One electron on the bare nuclei of C₃H₈OSi (SMILES OC/C=C/[SiH3])

The 13 nuclei of C₃H₈OSi are fixed by this idealized Z-matrix, in bohr and degrees:
O1
C2 O1 2.7
C3 C2 2.85 O1 112
C4 C3 2.55 C2 127 O1 10
Si5 C4 3.45 C3 126 C2 180
H6 O1 1.85 C2 106 C3 60
H7 C2 2.05 O1 108 H6 −65
H8 C2 2.05 O1 109 H6 180
H9 C3 2.05 C2 114 O1 −170
H10 C4 2.05 C3 121 C2 0
H11 Si5 2.8 C4 109 C3 115
H12 Si5 2.8 C4 110 C3 0
H13 Si5 2.8 C4 110 C3 −125
One nonrelativistic electron in ℝ³ has H = −½Δ − Σ Zᵢ/rᵢ in atomic units. We enclose the deepest levels of this ion, C₃H₈OSi⁴⁷⁺.

Bounds are rounded outwards (lower ones down, upper ones up). Percentages come from the printed numbers.

Near a nucleus Z, the other 12 attract by Φ + U₁ + U₂ + …, where the multipole Uₗ has the angular mean square (Mₗrˡ)²/(2l+1), so M₁ is the field. Its 1s level should be near e = −Z²/2 − Φ. Distances are shown rounded, but all sums use them unrounded.
O1: Φ = 6/2.7 + 6/4.60 + 6/5.43 + 14/8.87 + 1/1.85 + 1/3.86 + 1/3.89 + 1/6.41 + 1/4.88 + 1/9.99 + 1/10.3 + 1/10.2 ≈ 7.923, so e ≈ −39.923. The fields, 0.82 from C2, 0.29 from H6, 0.28 from C3, 0.20 from C4 and 8 more, combine to M₁ = 1.48; M₂ = 0.311 and M₃ = 0.164.
Si5: Φ = 8/8.87 + 6/8.08 + 6/5.36 + 6/3.45 + 1/8.53 + 1/9.33 + 1/9.07 + 1/5.66 + 1/4.65 + 3×1/2.8 ≈ 6.300, so e ≈ −104.300. The fields, 0.50 from C4, 0.21 from C3, 0.13 from H11, 0.13 from H12 and 8 more, combine to M₁ = 0.865; M₂ = 0.168 and M₃ = 0.078.

Cutting space into disjoint balls and their exterior, with Neumann conditions, lowers every level. For a nucleus alone in a ball of radius d, the slopes of hydrogen's regular s and p solutions at Zd give floors, in units of Z²: Si (d = 1) has its first two levels above −0.501×196 and −0.127×196; O (d = 1) has its first two levels above −0.501×64 and −0.159×64; C (d = 0.7) has no level under −0.522×36; H (d = 0.6) has no level under −2.557. In Si5's ball the others attract by at most Σ Z/(distance − 1) ≈ 8/7.87 + 6/7.08 + 6/4.36 + 6/2.45 + 1/7.53 + 1/8.33 + 1/8.07 + 1/4.66 + 1/3.65 + 3×1/1.8, which rounds up to 8.3. The exterior's potential is harmonic, so it is lowest on some ball's surface. For each ball, here are that attraction, the floors under its first two levels, and the floor under the potential on its surface.
ball | others | first | second | surface
O1 | 11.0 | −43.1 | −21.2 | −19.0
C2 | 12.9 | −31.7 | – | −21.5
C3 | 13.5 | −32.3 | – | −22.1
C4 | 13.8 | −32.6 | – | −22.4
Si5 | 8.3 | −106.5 | −33.2 | −22.3
H6 (the worst H) | 14.1 | −16.7 | – | −15.8
So at most 2 levels lie under ρ = −33.2, set by Si5's second level, and the ground energy is at least −106.5, against −1152 for the united atom. The balls tried give no ρ a full hartree above the 1s levels of C, so those aren't enclosed.

With that count, Temple's lower bound lies about σ²/(−33.2 − e) under the energy of a trial function with variance σ². A plain 1s has σ² ≈ M₁²/Z² + 9M₂²/2Z⁴ + 45M₃²/Z⁶. The factor 1 + Σ Uₗ(1/(lZ²) + r/((l+1)Z)), over l ≤ L, cancels those multipoles and gains about 9M₁²/4Z⁴ + 15M₂²/2Z⁶ + 525M₃²/8Z⁸.
O1: σ² ≈ 1.48²/64 + 0.311²/910 + 0.164²/5825 ≈ 0.034, and with every remainder bounded it is at most 0.035, costing 0.035/6.72 = 0.0052. Polarizing gains 0.0012 + 2.8×10⁻⁶ + 1.1×10⁻⁷, and leaves σ² ≤ 0.00016, 1.8×10⁻⁵, 1.2×10⁻⁵ for L = 1, 2, 3.
Si5: σ² ≈ 0.865²/196 + 0.168²/8537 + 0.078²/167323 ≈ 0.0038, and with every remainder bounded it is at most 0.0039, costing 0.0039/71.1 = 5.5×10⁻⁵. Polarizing gains 4.4×10⁻⁵ + 2.8×10⁻⁸ + 2.7×10⁻¹⁰, and leaves σ² ≤ 3.7×10⁻⁶, 5.3×10⁻⁸, 1.5×10⁻⁸ for L = 1, 2, 3.

Lehmann's method treats the 2 functions together: if (H−λ)(H−ρ) is negative on the span of m of them, m levels lie between λ and ρ. Terms between sites are bounded by Cauchy–Schwarz. This and Ritz's upper bounds take 0.3 s of interval arithmetic. The table has each level's enclosure without polarization, its widths before rounding as L grows, and the best enclosure.
level | near | L=0 | widths at L=1, 2, 3 | best | width/Φ
1 | Si5 | [−104.300497, −104.300442] | 5×10⁻⁸, 7×10⁻¹⁰, 2×10⁻¹⁰ | [−104.300486134, −104.300486133] | 2×10⁻⁸%
2 | O1 | [−39.9280, −39.9227] | 2×10⁻⁵, 2×10⁻⁶, 2×10⁻⁶ | [−39.924013, −39.924011] | 3×10⁻⁵%

To more digits O1's e is in [−39.9227982, −39.9227981], so level 2 lies between 0.00121 and 0.00122 below it. The balls' −106.5 was 2.1% too low.